The two lowest ³D° levels of Li⁺, with all forces screened at κ = 0.08

Two electrons move in continuous space around a fixed nucleus of charge 3. In atomic units,
H = p₁²/2 + p₂²/2 − 3exp(−0.08r₁)/r₁ − 3exp(−0.08r₂)/r₂ + exp(−0.08r₁₂)/r₁₂.
The ³D° sector has L = 2, odd parity and antisymmetry in the positions of 1 and 2. It has no s orbitals, so its continuum starts at E∞, the screened 2p energy of Li²⁺. Enclose its lowest levels E₁ ≤ E₂, relative to the binding energies Bₖ = E∞ − Eₖ, taking the bound on E₃ from a homotopy.

Bounds and the final ranges are rounded outwards (lower ends down, upper ends up), but Ritz values along the path to the nearest. Gaps, shortfalls and margins come from the printed numbers, unless stated otherwise.

The start. Dropping exp(−0.08r₁₂)/r₁₂ leaves H(0), two electrons in −3exp(−0.08r)/r. Counting nodes in interval arithmetic gives −0.90024013055 ≤ E∞ ≤ −0.90024013047. Every other orbital with l ≥ 1 lies above −0.30, and twice that exceeds E∞, so below E∞ one electron stays in 2p. Screening raises a level by between 0 and 0.24:
orbital | Coulomb | screened ≥ | Coulomb + 0.24
3d | −0.500000 | −0.290758 | −0.260000
4d | −0.281250 | −0.098342 | −0.041250
5d | −0.180000 | −0.026467 | 0.060000
6d | −0.125000 | −0.002280 | 0.115000
There is no 7d level below −0.0007.
Adding E∞, the lowest ³D° levels of H(0) are at least −1.19100 (2p3d), −0.99859 (2p4d), −0.92671 (2p5d), −0.90253 (2p6d) and −0.90095 (all the rest).

The homotopy. H(t) = H(0) + t exp(−0.08r₁₂)/r₁₂ increases with t, so a lower bound on a level holds for all later t. Each step picks a t at which level j is still under the known bound ρ on level j + 1, and bounds level j by Temple's inequality, Eⱼ ≥ ⟨H⟩ − σ²/(ρ − ⟨H⟩), for a function of 129 terms with variance σ². It starts from H(0)'s level 4, and rounds each bound down:
t | known | ⟨H(t)⟩ | σ² | new
0.755 | E₄ ≥ −0.90253 | −0.903836 | 1.66e-6 | E₃ ≥ −0.90511
So the index falls from 4 to 3, and that level's Ritz value at t = 1 is −0.90056.

The lowest Ritz values along the path, in the homotopy's space of 129 terms:
t | E₁ | E₂ | E₃
0 | −1.19094 | −0.99854 | −0.92669
0.25 | −1.13475 | −0.97441 | −0.91707
0.5 | −1.08418 | −0.95343 | −0.90946
0.75 | −1.03933 | −0.93571 | −0.90393
1 | −1.00028 | −0.92136 | −0.90056

Temple and Lehmann. Take the bound on E₃ as ρ = −0.90511. No level lies between E₂ and ρ, so (H − E₂)(H + 0.90511) ≥ 0. Any ψ with ⟨H⟩ < −0.90511 and variance σ² then gives E₂ ≥ ⟨H⟩ − σ²/(−0.90511 − ⟨H⟩). Temple's bound uses the second Rayleigh–Ritz function, and Lehmann's the function that maximizes the right-hand side, among
ψ = [Aw₂P(Ω) + Aw₁P(Ω − 2)] exp(−1.5r₁ − 0.5r₂) + Aw₂P(Ω − 2) exp(−2.2r₁ − 2.2r₂) − (1 ↔ 2),
where wⱼ = xⱼ + iyⱼ, A = w₁z₂ − z₁w₂, and each P(n) is any polynomial of degree n in r₁, r₂, r₁₂ (absent for n < 0). The table gives the Ritz upper bound, that function's variance, the two lower bounds, and the gap from Lehmann to Ritz.
Ω | terms | Ritz | σ² | Temple | Lehmann | gap/B₂ | seconds
1 | 4 | −0.917 | 0.00144 | −1.04 | −0.988 | 3.4 | 0.1
2 | 12 | −0.920 | 6.53e-4 | −0.964 | −0.949 | 1.4 | 0.5
3 | 28 | −0.9212 | 1.73e-4 | −0.932 | −0.9274 | 0.29 | 0.9
4 | 55 | −0.9213 | 3.29e-5 | −0.9234 | −0.9224 | 0.052 | 2
5 | 96 | −0.921357 | 5.30e-6 | −0.92169 | −0.92148 | 0.0058 | 4
6 | 154 | −0.9213601 | 5.08e-7 | −0.921392 | −0.9213686 | 4.0e-4 | 6
Interval arithmetic certifies −0.9213686 ≤ E₂ ≤ −0.9213601, and the upper bound gives the scale B₂ ≈ 0.02112.

A certificate of 9 terms:
ψ = (1 − 0.3r₂ + 0.073r₁₂ + 0.037r₂² − 0.015r₂r₁₂ + 0.001r₁r₁₂ − 0.0022r₂³ − 0.00017r₁r₂r₁₂ + 0.00032r₂r₁₂²) Aw₂ exp(−1.5r₁ − 0.5r₂) − (1 ↔ 2)
has ⟨H⟩ ≈ −0.9211 and σ² ≈ 2.41e-4. Subtracting 2.41e-4/0.01599 gives E₂ ≥ −0.937, which is 0.74 B₂ short of the upper bound. Refitting without each term in turn, with unrounded coefficients, multiplies the shortfall by 2.6, 2.0, 1.6, 1.7, 1.4, 1.0, 2.2, 1.1, 1.2.

What mattered for E₂. With the space at Ω = 5 restricted in one way at a time, the unrounded bounds lie this far from the unrounded Ritz value at Ω = 6, in units of B₂:
restriction | terms | Ritz above | Lehmann below
full space | 96 | 1.3e-4 | 0.0053
without exp(−2.2r₁ − 2.2r₂) | 76 | 4.1e-4 | 0.039
no r₁₂ in P | 41 | 0.021 | 0.80
even powers of r₁₂ in P | 60 | 0.0029 | 0.39
P linear in r₁₂ | 68 | 2.1e-4 | 0.026
P quadratic in r₁₂ | 84 | 1.3e-4 | 0.0058
only the factor Aw₂ | 76 | 1.5e-4 | 0.0087

Level 1. The lower bound on E₂, rounded down, now serves as ρ = −0.9214, with
ψ = [Aw₂P(Ω) + Aw₁P(Ω − 2)] exp(−1.5r₁ − 0.87r₂) + Aw₂P(Ω − 2) exp(−2.2r₁ − 2.2r₂) − (1 ↔ 2).
Ω | terms | Ritz | σ² | Temple | Lehmann | gap/B₁ | seconds
0 | 1 | −0.9778 | 0.0108 | −1.17 | −1.17 | 1.9 | 0.08
1 | 4 | −0.9971 | 0.00170 | −1.020 | −1.015 | 0.18 | 0.1
2 | 12 | −1.00001 | 2.41e-4 | −1.0031 | −1.00090 | 0.0089 | 0.5
3 | 28 | −1.000262 | 3.05e-5 | −1.00065 | −1.000350 | 8.8e-4 | 1
4 | 55 | −1.0002813 | 2.93e-6 | −1.000319 | −1.0002892 | 7.9e-5 | 2
5 | 96 | −1.00028266 | 2.31e-7 | −1.0002856 | −1.00028335 | 6.9e-6 | 3
6 | 154 | −1.0002827429 | 1.56e-8 | −1.00028295 | −1.000282785 | 4.2e-7 | 5
So −1.000282785 ≤ E₁ ≤ −1.0002827429, and the upper bound gives the scale B₁ ≈ 0.1000.

A certificate of 8 terms:
ψ = (1 + 0.08r₂ + 0.18r₁₂ − 0.035r₁r₂ + 0.037r₁r₁₂ − 0.019r₁₂² + 0.0064r₂³ + 0.00089r₁₂³) Aw₂ exp(−1.5r₁ − 0.87r₂) − (1 ↔ 2)
has ⟨H⟩ ≈ −1.000193 and σ² ≈ 5.99e-5. Subtracting 5.99e-5/0.078793 gives E₁ ≥ −1.00096, which is 0.0068 B₁ short of the upper bound. Refitted without each term in turn, the shortfall grows by factors of 29, 2.1, 6.3, 4.7, 5.4, 2.2, 10, 1.4.

Where the slack in E₁ is. By quadrature, each range of the larger distance holds these shares of the Ritz function's probability and variance:
max(r₁, r₂) | probability at Ω = 5 | σ² at Ω = 2 | σ² at Ω = 5
below 0.7 | < 0.1% | 7.8% | 28.4%
0.7 to 2 | 1.4% | 53.5% | 24.2%
2 to 6 | 65.0% | 24.7% | 31.3%
6 to 10 | 30.5% | 7.2% | 8.3%
above 10 | 3.1% | 6.8% | 7.8%

What the starting level buys:
start at t = 0 | steps in t | E₃ ≥ | margin over E₂'s upper bound, in B₂
E₃ ≥ −0.92671 | none | −0.92671 | too low
E₄ ≥ −0.90253 | 0.755 | −0.90511 | 0.77
E₅ ≥ −0.90095 | 0.06, 0.695 | −0.90619 | 0.72

What follows. One unit of energy is about 27.211 eV, and the approximate values come from the lower ends. The last 2 columns show how far each lower bound falls short of the best upper one, divided by that level's scale.
k | Bₖ | ≈ Bₖ in eV | H(0) | Lehmann
1 | 0.1000426123 to 0.1000426546 | 2.72 | 1.9 | 4.2e-7
2 | 0.0211199 to 0.0211285 | 0.575 | 3.7 | 4.0e-4
The third ³D° level is bound by at most 0.0049.